Twelve strictly correlated electrons in a harmonic dot

In the continuous plane, twelve electrons have the angle-averaged density ρ of oscillator orbitals of unit length. By radial nodes and angular momentum, the occupations are 1 in (0, 0), 2 in (0, 1), 2 in (0, 2), 1 in (1, 0), 2 in (0, 3), 2 in (1, 1) and 2 in (0, 4). Pairs at distance d repel with w = 1/d. V is the least mean repulsion of any plan, a joint distribution of the 12 positions with density ρ.

Bounds on V are rounded outwards (lower ones down, upper ones up), and percentages come from the printed numbers unless stated otherwise.

A first bound uses only ∫r²ρ = 1·1 + 2·2 + 2·3 + 1·3 + 2·4 + 2·4 + 2·5 = 40. As Σ_{i<j} d² = 12Σ|r_i|² − |Σr_i|², the mean d² of the 66 pairs is at most (2/11)·40 ≈ 7.27, and since w is falling and convex in d², V is at least 66 times w at that d²: V ≥ 24.4.

Upper bounds. The mean number N(r) within r is 1, 2, … at r = 0.673, 0.960, 1.20, 1.40, 1.58, 1.73, 1.88, 2.03, 2.18, 2.36, 2.62. Cut ρ into 2400 thin annuli of equal weight, deal them into 200 equally likely configurations, optimize each one's angles and rotate it at random. Placing electrons at N(r) = t, 1 + t, 2 + t, … for 0 < t < 1 gives V ≤ 31.1361, the zigzag t, 2 − t, 2 + t, 4 − t, 4 + t, … gives 31.0744, and annealing the deal gives 31.0544 (9 s).

Lower bounds. Suppose w ≥ g = u(r) + u(r′) + Σ_{l≤L} K_l(r, r′) cos lθ at all radii and mutual angles θ, where each kernel K_l is positive semidefinite. Summed over all pairs and self-pairs, its term is a sum of squared multipole moments, which average at least those of ρ (zero for l > 0). So V ≥ 11∫ρu + ½∬ρρK₀ − ½Σ∫ρK_l(r, r). A semidefinite program finds g in 20 radial splines, and interval arithmetic checks it everywhere, lowering it slightly where needed. Gaps to the best plan are relative to its repulsion:
L | unknowns | V ≥ | gap | time | g at r = r′ = 1.7
0 | 210 | 21.3318 | 31% | 7 s | 0.294
1 | 420 | 27.3320 | 12% | 10 s | 0.414 + 0.178 cos θ
2 | 630 | 29.5726 | 4.8% | 8 s | 0.485 + 0.279 cos θ + 0.088 cos 2θ
3 | 840 | 30.5037 | 1.8% | 7 s | 0.532 + 0.352 cos θ + 0.145 cos 2θ + 0.049 cos 3θ
4 | 1050 | 30.8696 | 0.60% | 12 s | 0.563 + 0.398 cos θ + 0.182 cos 2θ + 0.078 cos 3θ + 0.025 cos 4θ
6 | 1470 | 31.0273 | 0.087% | 19 s | 0.594 + 0.448 cos θ + 0.224 cos 2θ + 0.111 cos 3θ + 0.050 cos 4θ + 0.018 cos 5θ + 0.004 cos 6θ
8 | 1890 | 31.0280 | 0.085% | 21 s | 0.594 + 0.449 cos θ + 0.224 cos 2θ + 0.112 cos 3θ + 0.051 cos 4θ + 0.019 cos 5θ + 0.004 cos 6θ
Terms of g under 0.0005 in size are left out.

So 31.0280 ≤ V ≤ 31.0544. What follows is uncertified. In the best plan, multipole fluctuations account for 4% of the unrounded gap (l = 0), 7% (l = 1), 14% (l = 2), 5% (l = 3), 5% (l = 4), 2% (l = 5) and 2% (l = 7). The rest is any other l, w − g on the plan's pairs, and discretization.

The bound's derivative approximates the Kantorovich potential v = δV/δρ; a trap −v would balance the repulsion. The last three columns are averages over the best plan, for an electron at r and for the count within r:
r | N(r) | ρ | v − v(3.1) | r² × outward force | distance to nearest neighbour | count's variance
0.31 | 0.20 | 0.68 | 3.66 | 0.03 | 1.2 | 0.16
0.53 | 0.61 | 0.72 | 3.55 | 0.17 | 1.2 | 0.24
0.91 | 1.81 | 0.66 | 3.27 | 0.79 | 1.2 | 0.22
1.2 | 3.01 | 0.60 | 2.95 | 1.80 | 1.3 | 0.19
1.4 | 3.98 | 0.60 | 2.68 | 2.84 | 1.3 | 0.19
1.6 | 5.14 | 0.62 | 2.36 | 4.40 | 1.3 | 1.40
1.8 | 6.45 | 0.60 | 2.01 | 5.84 | 1.3 | 0.31
2 | 7.82 | 0.54 | 1.65 | 7.11 | 1.3 | 0.15
2.2 | 9.11 | 0.43 | 1.30 | 8.28 | 1.4 | 1.15
2.4 | 10.17 | 0.31 | 0.966 | 9.30 | 1.4 | 0.24
2.8 | 11.45 | 0.11 | 0.372 | 10.52 | 1.6 | 0.28
3.1 | 11.83 | 0.037 | 0 | 11.02 | 1.8 | 0.14

How closely the rounded series for g follow w at r = r′ = 1.7 (rounded and not yet lowered, they can slightly exceed it):
θ | w | L = 1 | L = 2 | L = 4 | L = 8
15° | 2.253 | 0.586 | 0.831 | 1.173 | 1.331
30° | 1.136 | 0.568 | 0.771 | 0.986 | 1.049
45° | 0.769 | 0.540 | 0.682 | 0.764 | 0.768
60° | 0.588 | 0.503 | 0.581 | 0.581 | 0.583
75° | 0.483 | 0.460 | 0.481 | 0.466 | 0.481
90° | 0.416 | 0.414 | 0.397 | 0.406 | 0.417
105° | 0.371 | 0.368 | 0.337 | 0.370 | 0.370
120° | 0.340 | 0.325 | 0.302 | 0.339 | 0.339
150° | 0.304 | 0.260 | 0.287 | 0.297 | 0.304
180° | 0.294 | 0.236 | 0.294 | 0.294 | 0.293

Each program's dual is a relaxed pair distribution. In any plan 12 + 2⟨Σ_{i<j} cos lθ⟩ is a mean square, but these distributions need to keep it nonnegative only for l ≤ L:
l | L = 1 | L = 2 | L = 4 | L = 8 | plan
1 | 0.4 | 0.1 | 0.2 | 0.2 | 0.2
2 | −115 | 1.6 | 0.3 | 0.3 | 0.3
3 | 44 | −105 | 4 | 1.0 | 0.5
4 | 125 | 52 | 5 | 9 | 10
5 | −36 | 22 | −66 | 2.1 | 1.0
6 | −83 | 103 | 73 | 1.2 | 1.0

Some of the plan's configurations, as radii and angles from the outermost, with their repulsion before rounding:
2.8 at 0°, 2.6 at 107°, 2.4 at 173°, 2.3 at 291°, 2.2 at 234°, 1.5 at 74°, 1.5 at 28°, 1.4 at 332°, 1.4 at 134°, 1.2 at 198°, 1.1 at 268°, 0.22 at 60°: repulsion 30.6
2.6 at 0°, 2.5 at 154°, 2.2 at 77°, 2.2 at 256°, 2.0 at 302°, 2.0 at 210°, 1.5 at 38°, 1.5 at 115°, 1.2 at 340°, 1.2 at 173°, 0.88 at 258°, 0.38 at 73°: repulsion 31.1
2.9 at 0°, 2.5 at 163°, 2.2 at 259°, 2.1 at 81°, 1.9 at 305°, 1.9 at 215°, 1.6 at 39°, 1.6 at 122°, 1.3 at 346°, 1.1 at 175°, 0.79 at 264°, 0.48 at 75°: repulsion 31.1
3.1 at 0°, 2.5 at 170°, 2.1 at 261°, 2.0 at 84°, 1.9 at 307°, 1.8 at 218°, 1.7 at 40°, 1.7 at 126°, 1.3 at 350°, 1.0 at 175°, 0.73 at 272°, 0.57 at 74°: repulsion 31.1
3.0 at 0°, 2.5 at 177°, 2.1 at 266°, 2.1 at 88°, 1.8 at 311°, 1.7 at 44°, 1.7 at 223°, 1.7 at 131°, 1.3 at 356°, 1.0 at 178°, 0.69 at 275°, 0.64 at 81°: repulsion 31.2